An electron in a hard sphere with a field gradient and a transverse electric field

In atomic units and without spin, H = ½p² + 3(2z² − x² − y²) + 20x in the continuum ball r < 1, with ψ = 0 at its wall. Enclose E, the lowest level with even parity in y and even parity in z. Levels are counted within that sector.

Bounds are rounded outwards (lower ones and floors down, upper ones up). Gaps come from the printed numbers.

Split off U = 3(2z² − x² − y²) + 20x, which is at least −3 − 20 = −23 in the ball. The rest separates, and local energies bound its first levels:
level | orbital (m) | at least | with U = −23
1 | 1s | 4.93 | −18.07
2 | 2p (1) | 10.09 | −12.91
3 | 3d (0) | 16.60 | −6.40
4 | 3d (2) | 16.60 | −6.40
5 | 2s | 19.73 | −3.27
6 | 4f (1) | 24.41 | 1.41
7 | 4f (3) | 24.41 | 1.41
8 | 3p (1) | 29.83 | 6.83
9 | 5g (0) | 33.47 | 10.47
10 | 5g (2) | 33.47 | 10.47
11 | 5g (4) | 33.47 | 10.47
12 | 4d (0) | 41.35 | 18.35

Try f = (1 − r)Y(0, 0), where Y(ℓ, m) are normalized spherical harmonics with Condon–Shortley signs, taken real and going as cos mφ.
  (2z² − x² − y²)Y(0, 0) = r²[(2√5/5)Y(2, 0)], and ⟨r²⟩ = 2/7.
  xY(0, 0) = r[−(√3/3)Y(1, 1)], and ⟨r⟩ = 1/2.
With ⟨½p²⟩ = 5, E ≤ 5, and the variance is 43.95. Temple's bound E ≥ ⟨H⟩ − variance/(ρ − ⟨H⟩) needs a floor ρ under level 2 but above ⟨H⟩, and −12.91 is too low.

To raise it, replace U by sU − 23(1 − s), so that every level rises with s. A floor ρ for one level then stays valid at larger s. There, each negative root of (H − ρ)v = μ(H − ρ)²v in a basis gives a floor ρ + 1/μ for one of the levels below (Lehmann). With 308 polynomials, and each s chosen beforehand from their Ritz values:
s | floor used | new floors, from level 1 | seconds, given the matrices
0.3 | 18.35 for level 12 | −11.83, −6.16, 0.15, 0.53, 3.49, 7.98, 8.43, 13.60, 17.01, 17.35, 17.55 | 0.03
0.4 | 17.01 for level 9 | −10.02, −3.95, 2.24, 2.78, 5.68, 10.15, 10.74, 15.85 | 0.03
0.6 | 15.85 for level 8 | −6.71, 0.37, 6.24, 7.22, 9.96, 14.44, 15.34 | 0.03
0.8 | 14.44 for level 6 | −3.73, 4.48, 10.01, 11.55, 14.16 | 0.03
0.9 | 14.16 for level 5 | −2.33, 6.44, 11.82, 13.65 | 0.03
0.95 | 13.65 for level 4 | −1.65, 7.40, 12.70 | 0.03
1 | 12.70 for level 3 | −0.98, 8.35 | 0.03
With ρ = 8.35 as the floor for level 2, the single function f gives about 5.000 − 43.95/3.35, so E ≥ −9. Two orthogonal functions, each normalized, do better:
function | row of H | row of H² | coefficient
(1 − r)Y(0, 0) | 5.00, −6.17 | 68.95, −91.04 | 5
r(1 − r)Y(1, 1) | −6.17, 10.00 | −91.04, 229.09 | 2
That mixture has ⟨H⟩ ≈ 41.6/29 ≈ 1.43, ⟨H²⟩ ≈ 819.31/29 ≈ 28.25 and variance 26.2, so −2.4 ≤ E ≤ 1.5.

Lehmann's lower bound is Temple's for the best mixture. Here it and Ritz's upper bound use polynomials in r, x, y and z that vanish at the wall, and Δ ≈ 9.33 is the distance to level 2.
degree | functions | Lehmann from 8.35 | Ritz | gap/Δ | seconds, given the matrices
1 | 1 | −9 | 6 | 1.6 | 0.003
2 | 3 | −2.3 | 0.6 | 0.31 | 0.003
3 | 7 | −1.24 | −0.57 | 0.072 | 0.003
4 | 13 | −1.02 | −0.90 | 0.013 | 0.003
5 | 22 | −0.982 | −0.967 | 0.0016 | 0.004
7 | 50 | −0.97594 | −0.97568 | 2.8e-5 | 0.005
9 | 95 | −0.9757469 | −0.9757420 | 5.3e-7 | 0.008
The first floor, −12.91, is below E itself.

The best function has ⟨2z² − x² − y²⟩ ≈ −0.201 (f has 0) and ⟨x⟩ ≈ −0.458 (f has 0), and its largest weights are 0.4893 on Y(0, 0), 0.4031 on Y(1, 1), 0.0625 on Y(2, 2), 0.0323 on Y(2, 0) and 0.0068 on Y(3, 1) (uncertified).

Scaling the applied fields:
factor | steps in s | level 2's floor before | after | lower | upper
0.1 | 1 | 7.79 | 10.04 | 4.8606 | 4.8607
0.3 | 2 | 3.19 | 9.94 | 4.2755 | 4.2756
0.7 | 4 | −6.01 | 9.36 | 1.7202 | 1.7203
1 | 7 | −12.91 | 8.35 | −0.9758 | −0.9757
1.3 | 7 | −19.81 | 4.55 | −4.0872 | −4.0871